Free energy of a mixed-spin Heisenberg cluster of six sites

Quantum spins a of size 5/2 and b, c, d, e, f of size 1/2 have H = ΣJ S·S′ = a·b + a·c + a·d + a·e + a·f + 3 (b·c + c·d + c·f + d·e). With ħ and Boltzmann's constant 1, bound F = −T ln Z at T = 3.

Bounds are rounded outwards (lower ones down, upper ones up), and the gaps between them come from the printed numbers.

There are 6 × 2⁵ = 192 states. With X = S(S + 1) = 35/4 and 3/4, the means mₙ of Hⁿ over them are m₁ = 0, m₂ = ΣJ²XX′/3 = (5×(3/4)×(35/4) + 4×9×(3/4)²)/3 = 283/16 and, with four triangles, abc, acd, acf and ade, m₃ = (2/3)ΣΠ(JX) − ΣJ³XX′/6 = (2/3)(4×945/64) − (1497/16)/6 = 761/32. Exact integer traces give the next ones as 209477/256, 668345/256, 216767391/4096, 2052248331/8192.

Adding angular momenta, a·(b + c + d + e + f) ≥ −35/4, 3 c·(b + f) ≥ −3 and 3 d·(c + e) ≥ −3, so H ≥ −59/4. Parallel spins give the ceiling 37/4.

Z/192 is the mean over the spectrum of φ(x) = exp(−(1/3)x), whose derivatives alternate in sign. A Gauss, Radau or Lobatto rule replaces the spectrum by a few weighted nodes with the same first K moments. It fixes none, one or both of those two ends as nodes, and the others are the roots of an orthogonal polynomial. By Hermite's remainder it overestimates Z if it has a node at −59/4, and otherwise underestimates it.
K = 2: Radau gives (283/3764) φ(−59/4) + 0.9248 φ(283/236) ≈ 10.2664 + 0.6201, so F ≥ −22.936.
   Radau gives 0.82869 φ(−283/148) + (283/1652) φ(37/4) ≈ 1.567 + 0.008, so F ≤ −17.135.
K = 3: Lobatto gives 0.025058 φ(−59/4) + 0.8422 φ(−1.019) + 0.13278 φ(37/4) ≈ 3.422 + 1.183 + 0.006, so F ≥ −20.358.
   Gauss, from the roots of 4528x² − 6088x − 80089, gives 0.5789 φ(−3.587) + 0.4211 φ(4.931) ≈ 1.914 + 0.081, so F ≤ −17.844.
K = 4: Radau, from the roots of 994832x² − 3125312x − 15452321, gives 0.008676 φ(−59/4) + 0.6641 φ(−2.672) + 0.3272 φ(5.813) ≈ 1.185 + 1.618 + 0.047, so F ≥ −18.915.
   Radau, from the roots of 251024x² + 783616x − 2296217, gives 0.3590 φ(−4.964) + 0.55993 φ(1.8426) + 0.08111 φ(37/4) ≈ 1.87805 + 0.30296 + 0.00372, so F ≤ −18.116.
K = 5: Lobatto, from the roots of x² + 1.7705x − 10.525, gives 0.002569 φ(−59/4) + 0.4356 φ(−4.248) + 0.4886 φ(2.478) + 0.07327 φ(37/4) ≈ 0.351 + 1.795 + 0.214 + 0.003, so F ≥ −18.353.
   Gauss, from the roots of x³ − 2.30207x² − 43.1674x + 16.9366, gives 0.251751 φ(−5.73696) + 0.5892 φ(0.3857) + 0.1590 φ(7.653) ≈ 1.7040 + 0.5181 + 0.0124, so F ≤ −18.184.
K = 6: Radau, from the roots of x³ − 4.1229x² − 37.447x + 45.219, gives 0.0011184 φ(−59/4) + 0.32425 φ(−5.0549) + 0.54424 φ(1.1086) + 0.13039 φ(8.0692) ≈ 0.1527 + 1.7484 + 0.3761 + 0.0089, so F ≥ −18.254.
   Radau, from the roots of x³ + 4.318x² − 22.50x − 43.62, gives 0.1403 φ(−6.704) + 0.5028 φ(−1.623) + 0.2947 φ(4.009) + 0.06218 φ(37/4) ≈ 1.311 + 0.864 + 0.077 + 0.003, so F ≤ −18.211.

Twenty traces took 0.01 s. Gaps are relative to −T ln 192 − F, which is 2.44 at the last row's midpoint.
K | F ≥ | F ≤ | gap
6 | −18.254 | −18.211 | 1.8%
7 | −18.2202 | −18.2150 | 0.21%
8 | −18.2173 | −18.2161 | 0.049%
9 | −18.216348 | −18.216263 | 0.0035%
10 | −18.216301 | −18.216285 | 0.00066%
11 | −18.2162880 | −18.2162869 | 4.5×10⁻⁵%
For the lower bound at K = 6, the bond-by-bond floor −71/4 gives −18.276, and the floor −8.51 from a certified diagonalization gives −18.224.

The susceptibility has χT = tr M²e^(−H/T)/Z, with M = ΣSᶻ. The same rules bound that trace, on the spectrum weighted by M², and it is divided by the opposite bound on Z. The mean of M² over all states is ΣX/3 = 25/6, that of M²H is (2/9)ΣJXX′ = 211/24, and higher powers of H give 3035/32, 202915/384, 2772899/512, 247194211/6144. With K = 12:
T | F ≥ | F ≤ | χT ≥ | χT ≤
12 | −63.798 | −63.797 | 3.509 | 3.510
6 | −32.895 | −32.894 | 2.996 | 2.997
3 | −18.217 | −18.216 | 2.304 | 2.305
3/2 | −11.904 | −11.903 | 1.621 | 1.623
3/4 | −9.77 | −9.64 | 0.93 | 1.42